An electron in a nanocrystal of tetrahedral symmetry with 34 facets

In nm, the crystal is cut out by x ≤ 3, x + y ≤ 4, x + y + z ≤ 5 and 2x + y + z ≤ 7, with their images under permutations of x, y and z and changes of two signs. Bound the lowest eigenvalue λ of the continuum −∇² with hard walls, and the confinement energy 38.1λ/m meV for an effective mass of m = 0.1 electron masses.

Bounds are rounded outwards (lower ones down, upper ones up). Gaps, percentages and energies in meV come from the printed bounds.

facet | copies | corners | area | distance from (0, 0, 0) | copies×area/distance
x = 3 | 6 | (3, 0, −1), (3, 1, −1), (3, 1, 0), (3, 0, 1), (3, −1, 1), (3, −1, 0) | 3 | 3 | 6
x + y = 4 | 12 | (3, 1, −1), (2, 2, −2), (1, 3, −1), (1, 3, 0), (2, 2, 1), (3, 1, 0) | 4√2 | 2√2 | 24
x + y + z = 5 | 4 | (2, 2, 1), (1, 2, 2), (2, 1, 2) | √3/2 | 5√3/3 | 6/5
2x + y + z = 7 | 12 | (3, 1, 0), (2, 2, 1), (2, 1, 2), (3, 0, 1) | √6 | 7√6/6 | 72/7

The volume is 18 + 64 + 10/3 + 28 = 340/3, and a ball of that volume has a lower level (Faber–Krahn), so λ ≥ 1.095. A trial state that is constant on scaled copies of the surface gives λ ≤ π²Σ(area/distance)/(3×volume) ≈ π²×41.486/(3×113.33), at most 1.205.

The section at height z or −z has the area S = 28 − 2z² for 0 ≤ z ≤ 1, 31 − 2z − 3z² for 1 ≤ z ≤ 2 and 63 − 32z + 4z² for 2 ≤ z ≤ 3. By Faber–Krahn in the plane it costs at least V = (2.4048255…)²π/S, so the lowest level of −f″ + Vf is a lower bound. With each slab's least V, integrate −f″ + Vf = 1.01f downwards from f(3) = 0:

down to z | largest S | V ≥ | −f′/f
2.8 | 4.760 | 3.81 | 5.19
2.6 | 6.840 | 2.65 | 2.73
2.4 | 9.240 | 1.96 | 1.90
2.2 | 11.96 | 1.51 | 1.45
2 | 15.00 | 1.21 | 1.16
1.8 | 17.68 | 1.02 | 0.940
1.6 | 20.12 | 0.903 | 0.773
1.4 | 22.32 | 0.813 | 0.635
1.2 | 24.28 | 0.748 | 0.517
1 | 26.00 | 0.698 | 0.411
0.8 | 26.72 | 0.679 | 0.319
0.6 | 27.28 | 0.665 | 0.234
0.4 | 27.68 | 0.656 | 0.156
0.2 | 27.92 | 0.650 | 0.081
0 | 28.00 | 0.648 | 0.0080

With no node and f still growing at the middle, λ ≥ 1.01. Among states even under x ↔ y and x ↔ −y, Liu's Crouzeix–Raviart bound (13996 faces) puts the first two levels above 1.03 and 1.97. Given the second, Lehmann–Goerisch turns each Ritz upper bound into a lower one, here with polynomials on 80 tetrahedra:

degree | functions | lower | upper | gap/upper | time
2 | 78 | 1.072 | 1.153 | 7.0% | 10 ms
3 | 293 | 1.1143 | 1.1190 | 0.42% | 30 ms
4 | 732 | 1.1163 | 1.1178 | 0.13% | 80 ms
6 | 2602 | 1.11706 | 1.11732 | 0.023% | 0.4 s

With 1.11706 ≤ λ ≤ 1.11732, the energy is 425.599 to 425.699 meV, of which Faber–Krahn proves 98% and the slices 90%. The lowest level that is odd under x ↔ y lies in [2.2753, 2.2808], by the same method, so it is 441.1 to 443.4 meV higher.